A one-dimensional cluster A₂BC with contact forces

The real line holds two bosons A of mass 1, one particle B of mass 1 and one particle C of mass 1. H = Σpᵢ²/2mᵢ + Σgᵢⱼδ(xᵢ − xⱼ) over six pairs (ħ = 1), where g(AA) = −1, g(AB) = 0, g(AC) = −1 and g(BC) = −2. Is A₂BC stable, and where is the bottom E of its spectrum?

Decimal bounds, including those on the margin of stability, are rounded outwards (lower ones down, upper ones up). Percentages come from the printed bounds.

A pair of reduced mass μ has the cusp exp(−κ|x|), with κ = −μg: κ(AA) = 1 × 1/2 = 1/2, κ(AB) = 0 × 1/2 = 0, κ(AC) = 1 × 1/2 = 1/2 and κ(BC) = 2 × 1/2 = 1. So A₂ is bound at −½ × 1/2 × 1 = −1/4, AC is bound at −½ × 1/2 × 1 = −1/4 and BC is bound at −½ × 1 × 2 = −1.

Hall–Post: the internal kinetic energy is the sum of the pairs' relative ones with weights (mᵢ + mⱼ)/4, and each weight divides that pair's energy. That gives E ≥ −(1/4)/(1/2) − 2 × (1/4)/(1/2) − 1/(1/2) = −7/2 = −3.5000.

Barta: E is at least the least Hψ/ψ of any positive ψ. The product ψ of the six cusps cancels every δ, and decays in each gap at the rate a = Σκ of the pairs spanning it. With vᵢ = −∂ᵢ ln ψ/mᵢ, the six orderings up to reflection have
ordering | a | v | Hψ/ψ = −Σ½mv² | probability
AABC | 1, 1, 2 | −1, 0, −1, 2 | −1/2 − 1/2 − 2 = −3 | 1/6
AACB | 1, 1, 1 | −1, 0, 0, 1 | −1/2 − 1/2 = −1 | 1/3
ABAC | 1, 2, 2 | −1, −1, 0, 2 | −1/2 − 1/2 − 2 = −3 | 1/12
ABCA | 1, 2, 1 | −1, −1, 1, 1 | −1/2 − 1/2 − 1/2 − 1/2 = −2 | 1/6
ACAB | 1, 2, 1 | −1, −1, 1, 1 | −1/2 − 1/2 − 1/2 − 1/2 = −2 | 1/6
BAAC | 1, 2, 2 | −1, −1, 0, 2 | −1/2 − 1/2 − 2 = −3 | 1/12
The least value, in AABC, ABAC and BAAC, proves E ≥ −3. The probabilities go as 1/Πa, and averaging gives E ≤ −2.

The v need not be a gradient. Squaring ∂ᵢ + mᵢvᵢ proves E ≥ −max Σ½mv² whenever the separation speeds of two neighbours, before and after their exchange, add up to at least −2g: 2 for AA, 0 for AB, 2 for AC and 4 for BC. The optimum rounds to this, with v reversed and negated in mirror images.
ordering | v | Σ½mv²
AABC | −0.99, 0.01, −0.7, 1.67 | 2.12955
AACB | −1.28, −0.28, −0.04, 1.59 | 2.12325
ABAC | −0.85, −0.78, −0.07, 1.71 | 2.12995
ABCA | −0.97, −1.08, 0.92, 1.14 | 2.12665
ACAB | −1.24, −0.8, 0.96, 1.07 | 2.12205
BAAC | −0.84, −0.91, 0.09, 1.65 | 2.13215
In AACB, for instance, AA has 2 × 1 = 2, AC has 0.24 + 1.76 = 2 with ACAB and CB has 1.63 + 2.37 = 4 with AABC. Hence E ≥ −2.13215.

For an upper bound, let the rate in a gap depend freely on the two groups that it separates: a = 1.1 for A–ABC, 1.2 for B–A₂C, 1.8 for C–A₂B, 1.2 for A₂–BC and 2 for AB–AC.
ordering | probability, rounded to sum to 1 | v | Σ½mv² | contacts Σga
AABC | 0.1808 | −1.1, −0.1, −0.6, 1.8 | 2.410 | −1.1 − 3.6 = −4.7
AACB | 0.2711 | −1.1, −0.1, 0, 1.2 | 1.330 | −1.1 − 1.2 − 2.4 = −4.7
ABAC | 0.1085 | −1.1, −0.9, 0.2, 1.8 | 2.650 | −1.8
ABCA | 0.1775 | −1.1, −0.9, 0.9, 1.1 | 2.020 | −4 − 1.1 = −5.1
ACAB | 0.1627 | −1.1, −0.9, 0.8, 1.2 | 2.050 | −1.1 − 2 = −3.1
BAAC | 0.0994 | −1.2, −0.8, 0.2, 1.8 | 2.680 | −2 − 1.8 = −3.8
The unrounded entries give E ≤ −2.0644, and sums of 3, 8 and 24 such functions, with identical particles told apart and then symmetrized, give −2.0756, −2.0851 and −2.0876 (1.3 s).

Against E ≤ −2.0876, relative gaps are 68% for Hall–Post, 44% for Barta and 1.9% for the unrounded v, whose bound is −2.1269 (20 ms). Uncertified, the optimum's multipliers (and the trial state) give probability 0.212 (0.245) to AACB, 0.180 (0.188) to ABCA and 0.203 (0.185) to AABC, the trial state's three likeliest orderings, while ⟨δ⟩ is 0.68 (0.68) for AA, 0.47 (0.52) for AB, 0.74 (0.71) for AC and 1.05 (1.03) for BC.

The same bound on the fragments gives thresholds of at least −1.3102 for A + ABC, −5/4 for A₂ + BC, −1 for B + A₂C, at least −0.2501 for C + A₂B and −1/4 for AB + AC. So A₂BC is stable, by at least 0.7774, or about 37% of |E|.